Density-matrix bounds for arsine (AsH₃) along its umbrella motion at As, (8e, 7o)

The model geometry is C3v, with these bond lengths in Å: each As–H 1.52. Angle: H1–As–H2 92°. The three bonds of As make equal angles θ with a plane through it, and are tilted rigidly, at fixed azimuths, to θ = 0°, 10°, 15°, 20°, 25°, 30° and 40°. At each point H is the Coulomb Hamiltonian of 8 electrons in the 7 natural orbitals of a ¹A′ CASSCF/def2-SVP solution, with 14 inner orbitals (10 a′, 4 a″) kept full. This finite model is defined by its integrals in double precision, and its lower bounds say nothing about the continuum.

Orbitals at 30° (Cs labels; main atomic weights):
1 (a′): on As; As 4s 77%, H 1s 13%
2 (a′): σ(As–H); As 4p 67%, H 1s 32%
3 (a′): σ(As–H1); As 4p 45%, H1 1s 36%
4 (a″): σ(As–H2, As–H3); H2/H3 1s 54%, As 4p 45%
5 (a′): σ*(As–H1); As 4p 54%, H1 1s 30%
6 (a″): σ*(As–H2, As–H3); As 4p 54%, H2/H3 1s 45%
7 (a′): σ*(As–H); H 1s 49%, As 4p 24%

E(θ) is H's lowest singlet eigenvalue, in millihartree (mEh) from −2235.650 hartree. The correlation energy will mean its depth below the restricted Hartree–Fock solution of H that is reached from Φ, the closed-shell determinant of these orbitals with most weight in that state. How do the lower bounds hold up along this path, and do MP2 or coupled cluster fall below them?

Energy bounds are rounded outwards (lower ones down, upper ones up), and MP2, CCSD and CCSD(T) energies towards E. The bounds' gaps, and the percentages that follow, come from the printed numbers.

⟨H⟩ is linear in the one- and two-electron density matrices (the moments), so its minimum under conditions that every state obeys is a lower bound, here certified in interval arithmetic. The minimizing moments are called the optimum. With annihilators a, occupations n = a†a and their total N, ⟨B†B⟩ ≥ 0 for any linear combination B of monomials aa (D), a†a† (Q) or a†a (G). For aaa (T1) or a†aa (T2), the three-electron terms cancel in ⟨B†B + BB†⟩ ≥ 0. The moments are spin-invariant, and obey the sum rules ⟨X(N − 8)⟩ = ⟨XS_z⟩ = 0 for X = 1 or a†a.

Full CI gives the trial state Ψ (¹A′), which is numerically exact, so the gaps below are the lower bounds' own slack.
θ | natural occupations | weight of Φ | correlation energy | E ≤
0° | 1.99 1.99 1.97 1.97 0.05 0.02 0.02 | 0.96 | 50.9 | 19.801
10° | 2.00 1.98 1.97 1.97 0.05 0.02 0.02 | 0.96 | 52.2 | −0.312
15° | 2.00 1.98 1.97 1.97 0.04 0.02 0.02 | 0.96 | 52.1 | −17.286
20° | 2.00 1.98 1.97 1.97 0.04 0.03 0.03 | 0.96 | 51.7 | −32.994
25° | 1.99 1.98 1.97 1.97 0.03 0.03 0.03 | 0.96 | 51.4 | −44.885
30° | 1.99 1.98 1.97 1.97 0.03 0.03 0.03 | 0.96 | 51.6 | −51.443
40° | 1.99 1.97 1.97 1.97 0.04 0.04 0.02 | 0.95 | 54.5 | −45.619

Lower bounds, with each gap as a share of the correlation energy:
θ | DQ | DQG | DQG+T1 | DQG+T1+T2
0° | −24.5 (87%) | 11.22 (17%) | 18.477 (2.6%) | 19.717 (0.17%)
10° | −47.8 (91%) | −8.39 (15%) | −2.059 (3.3%) | −0.394 (0.16%)
15° | −66.8 (95%) | −24.88 (15%) | −19.262 (3.8%) | −17.364 (0.15%)
20° | −83.0 (97%) | −39.96 (13%) | −35.10 (4.1%) | −33.062 (0.13%)
25° | −93.1 (94%) | −51.48 (13%) | −47.01 (4.1%) | −44.942 (0.11%)
30° | −95.4 (85%) | −57.57 (12%) | −53.45 (3.9%) | −51.489 (0.089%)
40° | −93.1 (87%) | −50.78 (9.5%) | −47.344 (3.2%) | −45.659 (0.073%)
mean seconds | 0.1 | 0.2 | 0.4 | 2.6

Next is the DQG optimum, uncertified. An eigenvalue is the least value of a condition's mean square over B with coefficients of norm 1 (– if above −10⁻⁵).
θ | DQG gap | largest difference from Ψ's occupations | T1 eigenvalue | T2 eigenvalue | gap closed by T1
0° | 8.581 | 0.0069 | −0.0083 | −0.012 | 85%
10° | 8.078 | 0.0074 | −0.0081 | −0.011 | 78%
15° | 7.594 | 0.0066 | −0.0078 | −0.010 | 74%
20° | 6.966 | 0.0061 | −0.0072 | −0.010 | 70%
25° | 6.595 | 0.0065 | −0.0064 | −0.0085 | 68%
30° | 6.127 | 0.0059 | −0.0055 | −0.0074 | 67%
40° | 5.161 | 0.0057 | −0.0047 | −0.0053 | 67%

At 0°, where the DQG gap is largest in mEh, Ψ has the leading weights |2222000⟩ 0.957, |2220200⟩ 0.0057, |2202200⟩ 0.0057 (digits are occupations of that point's natural orbitals, in order). The DQG optimum violates T2, for example on orbitals 2 [σ(As–H)], 5 [σ*(As–H)] and 6 [σ*(As–H1)]. Take B₁ = a†₆↓a₆↑a₅↑ and B₂ = a†₂↓a₅↑a₂↑ (braces are anticommutators).
rounded mean of | Ψ | DQG
{B₁†, B₁} = n₅↑n₆↑(1−n₆↓) + (1−n₅↑)(1−n₆↑)n₆↓ = n₆↓ + n₅↑n₆↑ − n₅↑n₆↓ − n₆↑n₆↓ | 0.0011 | −0.0002
{B₂†, B₂} = n₂↑(1−n₂↓)n₅↑ + (1−n₂↑)n₂↓(1−n₅↑) | 0.0032 | −0.0006
{B₁†, B₂} = −[n₅↑ + (1−n₅↑)]a†₂↓a†₆↑a₆↓a₂↑ = −a†₂↓a†₆↑a₆↓a₂↑ | −0.0005 | −0.0016
The last column's −0.0006 for B₂ is already impossible, and the cross term makes it worse. For B = B₁ + B₂, ⟨B†B + BB†⟩ = −0.0002 − 0.0006 − 2×0.0016 = −0.0040, against 0.0033 in Ψ. Alone, this 2×2 block gives E ≥ 11.34, closing 1.4% of the gap.

That optimum also violates T1, for example on orbitals 2 [σ(As–H)], 3 [σ(As–H1)] and 6 [σ*(As–H1)]. Take B₁ = a₆↑a₃↑a₂↓ and B₂ = a₆↓a₃↑a₂↑.
rounded mean of | Ψ | DQG
{B₁†, B₁} = n₂↓n₃↑n₆↑ + (1−n₂↓)(1−n₃↑)(1−n₆↑) = 1 − n₂↓ − n₃↑ − n₆↑ + n₂↓n₃↑ + n₂↓n₆↑ + n₃↑n₆↑ | 0.0036 | 0.0003
{B₂†, B₂} = n₂↑n₃↑n₆↓ + (1−n₂↑)(1−n₃↑)(1−n₆↓) | 0.0020 | 0.0002
{B₁†, B₂} = [n₃↑ + (1−n₃↑)]a†₂↓a†₆↑a₆↓a₂↑ = a†₂↓a†₆↑a₆↓a₂↑ | 0.0005 | 0.0016
In the last column the cross term's size exceeds the Cauchy–Schwarz limit √(0.0003×0.0002) = 0.0002. For B = B₁ − B₂, ⟨B†B + BB†⟩ = 0.0003 + 0.0002 − 2×0.0016 = −0.0027, against 0.0046 in Ψ. Alone, this 2×2 block gives E ≥ 11.28, closing 0.7% of the gap.

At 30°, Ψ has the leading weights |2222000⟩ 0.956, |2202200⟩ 0.0054, |2220020⟩ 0.0054. The DQG optimum violates T1, for example on orbitals 2 [σ(As–H)], 3 [σ(As–H1)], 4 [σ(As–H2, As–H3)], 5 [σ*(As–H1)], 6 [σ*(As–H2, As–H3)] and 7 [σ*(As–H)]. Take B₁ = a₅↑a₄↑a₂↑, B₂ = a₆↑a₃↑a₂↑ and B₃ = a₇↑a₄↑a₂↑.
rounded mean of | Ψ | DQG
{B₁†, B₁} = n₂↑n₄↑n₅↑ + (1−n₂↑)(1−n₄↑)(1−n₅↑) = 1 − n₂↑ − n₄↑ − n₅↑ + n₂↑n₄↑ + n₂↑n₅↑ + n₄↑n₅↑ | 0.0093 | 0.0082
{B₂†, B₂} = n₂↑n₃↑n₆↑ + (1−n₂↑)(1−n₃↑)(1−n₆↑) | 0.0093 | 0.0082
{B₃†, B₃} = n₂↑n₄↑n₇↑ + (1−n₂↑)(1−n₄↑)(1−n₇↑) | 0.0048 | 0.0026
{B₁†, B₂} = [n₂↑ + (1−n₂↑)]a†₄↑a†₅↑a₆↑a₃↑ = a†₄↑a†₅↑a₆↑a₃↑ | −0.0035 | −0.0049
{B₁†, B₃} = [n₂↑n₄↑ − (1−n₂↑)(1−n₄↑)]a†₅↑a₇↑ = −(1 − n₂↑ − n₄↑)a†₅↑a₇↑ | 0.0030 | 0.0031
{B₂†, B₃} = [n₂↑ + (1−n₂↑)]a†₃↑a†₆↑a₇↑a₄↑ = a†₃↑a†₆↑a₇↑a₄↑ | 0.0030 | 0.0031
For B = B₁ + B₂ − B₃, the last column gives ⟨B†B + BB†⟩ = 0.0082 + 0.0082 + 0.0026 − 2×0.0049 − 2×0.0031 − 2×0.0031 = −0.0032, against 0.0044 in Ψ. Alone, this 3×3 block gives E ≥ −57.46, closing 1.8% of the gap.

That optimum also violates T2, for example on orbitals 1 [on As], 2 [σ(As–H)] and 7 [σ*(As–H)]. Take B₁ = a†₂↓a₇↑a₁↑ and B₂ = a†₁↓a₇↑a₁↑.
rounded mean of | Ψ | DQG
{B₁†, B₁} = n₁↑(1−n₂↓)n₇↑ + (1−n₁↑)n₂↓(1−n₇↑) = n₂↓ − n₁↑n₂↓ + n₁↑n₇↑ − n₂↓n₇↑ | 0.0062 | 0.0075
{B₂†, B₂} = n₁↑(1−n₁↓)n₇↑ + (1−n₁↑)n₁↓(1−n₇↑) | 0.0010 | 0.0005
{B₁†, B₂} = −[n₁↑n₇↑ − (1−n₁↑)(1−n₇↑)]a†₁↓a₂↓ = (1 − n₁↑ − n₇↑)a†₁↓a₂↓ | −0.0020 | −0.0029
In the last column the cross term's size exceeds the Cauchy–Schwarz limit √(0.0075×0.0005) = 0.0019. For B = B₁ + 2B₂, ⟨B†B + BB†⟩ = 0.0075 + 4×0.0005 − 4×0.0029 = −0.0021, against 0.0022 in Ψ. Alone, this 2×2 block gives E ≥ −57.53, closing 0.7% of the gap.

At 40°, Ψ has the leading weights |2222000⟩ 0.952, |2202200⟩ 0.0073, |2220020⟩ 0.0073. The DQG optimum violates T2, for example on orbitals 1 [on As], 2 [σ(As–H)] and 7 [σ*(As–H)]. Take B₁ = a†₂↓a₇↓a₁↑ and B₂ = a†₁↓a₇↓a₁↑.
rounded mean of | Ψ | DQG
{B₁†, B₁} = n₁↑(1−n₂↓)n₇↓ + (1−n₁↑)n₂↓(1−n₇↓) = n₂↓ − n₁↑n₂↓ + n₁↑n₇↓ − n₂↓n₇↓ | 0.0050 | 0.0056
{B₂†, B₂} = n₁↑(1−n₁↓)n₇↓ + (1−n₁↑)n₁↓(1−n₇↓) | 0.0010 | 0.0004
{B₁†, B₂} = −[n₁↑n₇↓ − (1−n₁↑)(1−n₇↓)]a†₁↓a₂↓ = (1 − n₁↑ − n₇↓)a†₁↓a₂↓ | 0.0018 | 0.0031
In the last column the cross term's size exceeds the Cauchy–Schwarz limit √(0.0056×0.0004) = 0.0015. For B = B₁ − 2B₂, ⟨B†B + BB†⟩ = 0.0056 + 4×0.0004 − 4×0.0031 = −0.0052, against 0.0018 in Ψ. Alone, this 2×2 block, the better of two tried, gives E ≥ −50.63, closing 2.9% of the gap.

MP2, CCSD (iterated from the CISD amplitudes) and CCSD(T) are floating-point values for the same H, on the restricted Hartree–Fock solution that Φ relaxes to.
θ | HOMO–LUMO gap (hartree) | MP2 | CCSD | CCSD(T)
0° | 0.52 | 37.6 | 20.28 | 19.976
10° | 0.57 | 18.4 | 0.10 | −0.173
15° | 0.63 | 1.2 | −16.93 | −17.174
20° | 0.69 | −14.9 | −32.70 | −32.904
25° | 0.72 | −27.0 | −44.66 | −44.816
30° | 0.71 | −33.5 | −51.271 | −51.394
40° | 0.70 | −26.7 | −45.542 | −45.604
All the values shown lie above the upper bounds, and so above E.

One point's lower bound and another's upper bound enclose E(0°) − E(30°), which the trial energies put at 71.244.
conditions | at least | at most | width over that
DQG | 11.22 − (−51.443) = 62.663 | 19.801 − (−57.57) = 77.371 | 21%
DQG+T1 | 18.477 − (−51.443) = 69.92 | 19.801 − (−53.45) = 73.251 | 4.7%
DQG+T1+T2 | 19.717 − (−51.443) = 71.16 | 19.801 − (−51.489) = 71.29 | 0.18%
DQG+T1 proves that 30° is the lowest of these points in this orbital space, whereas DQG cannot rule out 25°.